Ground-state energy in the plane of matter with the Yukawa repulsion exp(−3r)/r

Identical classical particles lie in the plane at mean density 1, with the pair energy v(r) = exp(−3r)/r. Bound e₀, the infimum of the energy per particle e over all periodic configurations, with any cell and any number of particles in it.

Bounds are rounded outwards (lower ones down, upper ones up). Gaps come from the printed bounds.

The potential is a mixture of Gaussians, v = ∫ exp(−τr²) dμ with dμ = exp(−2.25/τ) dτ/√(πτ). Each is positive and has a positive transform, so it contributes at least the larger of 0 and [(π/τ) − 1]/2. So split v at τ = π into the narrow part s and the wide part w, with ŵ(k) = ∫₀^π (π/τ) exp(−π²k²/τ) dμ. Poisson summation gives
e = b + ½ Σ n s(r) + ½ Σ m ŵ(k),
where n is the mean number of partners at distance r, m ≥ 0 is the Bragg intensity at |k| > 0 (1 for each reciprocal vector of a lattice), and transforms use exp(−2πik·x). Both sums are nonnegative, as in Onsager's argument, so e₀ ≥ b = [ŵ(0) − w(0)]/2 ≈ (0.4845887 − 0.2830914)/2, which rounds down to 0.100748.

Crystals, with both sums taken over all shells and their tails bounded:
crystal | first two r (n) | ½ Σ n s | first two k (m) | ½ Σ m ŵ | e, at most
triangular | 1.075 (6), 1.861 (6) | 0.01098 | 1.075 (6), 1.861 (6) | 0.00818 | 0.11991
square | 1 (4), 1.414 (4) | 0.01404 | 1 (4), 1.414 (4) | 0.01013 | 0.12492
kagome | 0.931 (4), 1.612 (4) | 0.02420 | 0.62 (0.67), 1.075 (0.67) | 0.02403 | 0.14898
honeycomb | 0.877 (3), 1.52 (6) | 0.02771 | 0.76 (1.5), 1.316 (6) | 0.02146 | 0.14992
Carried to more digits, the first has e ≤ 0.119909236486.

The sums can't both be small. For any radial Schwartz function g, Σ n g(r) − Σ m ĝ(k) = ĝ(0) − g(0), so g ≤ s and ĝ ≥ −ŵ give Cohn and Kumar's bound e₀ ≥ b + [ĝ(0) − g(0)]/2. One shell, the same in r and k, satisfies this identity for every cubic in x = πr² times e⁻ˣ if 2x² − 9x + 6 = 0 and n = m = eˣ/(2x − 1). The larger root is x = 3.686, so r = 1.0832 and n = 6.260. A cubic can thus gain at most (6.260/2)(0.003397 + 0.002538), which rounds up to 0.0186. With x = πr² and y = πk², the transform takes x, x², x³ times e⁻ˣ to 1 − y, 2 − 4y + y², 6 − 18y + 9y² − y³ times e⁻ʸ. So
g = (0.00767 + 0.0212x + 0.0268x² − 0.00628x³) e⁻ˣ has
ĝ = (0.04479 − 0.01536y − 0.02972y² + 0.00628y³) e⁻ʸ.
Interval arithmetic proves both inequalities for this pair, which gains 0.01856: e₀ ≥ 0.11930.

Optimized polynomials, verified in the same way. Gaps are relative to the upper bound. The shells (uncertified) are the first with a weight over 0.001 in the relaxed optimum, the cheapest n, m ≥ 0 that obey Poisson's formula to that degree. No configuration need have them.
degree | r (n) | k (m) | lower bound | gap | seconds
3 | 1.083 (6.26) | 1.083 (6.26) | 0.119327 | 0.49% | 0.04
7 | 1.075 (6.03), 1.92 (9.31) | 1.076 (6.03), 1.92 (9.31) | 0.1198515 | 0.048% | 0.06
11 | 1.075 (6.01), 1.884 (7.32) | 1.075 (6.01), 1.884 (7.32) | 0.1198918 | 0.015% | 0.1
19 | 1.075 (6), 1.861 (6) | 1.075 (6), 1.861 (6) | 0.119909199 | 3.1×10⁻⁵% | 0.2
31 | 1.075 (6), 1.861 (6) | 1.075 (6), 1.861 (6) | 0.119909236402 | 7.0×10⁻⁸% | 0.3
So 0.119909236402 ≤ e₀ ≤ 0.119909236486.

With the g of degree 31, Σ n (s − g) is at most twice the gap of 8.4×10⁻¹¹ in any configuration at least as good as the best crystal here. For r ≤ 0.85, s − g ≥ 0.0096, so a particle averages at most 1.8×10⁻⁸ partners there, where an ideal gas has 2.3. For r ≤ 0.95, s − g ≥ 0.0019, so a particle averages at most 8.9×10⁻⁸ partners there, where an ideal gas has 2.8. For 1.25 ≤ r ≤ 1.55, s − g ≥ 0.00033, so a particle averages at most 5.1×10⁻⁷ partners there, where an ideal gas has 2.6.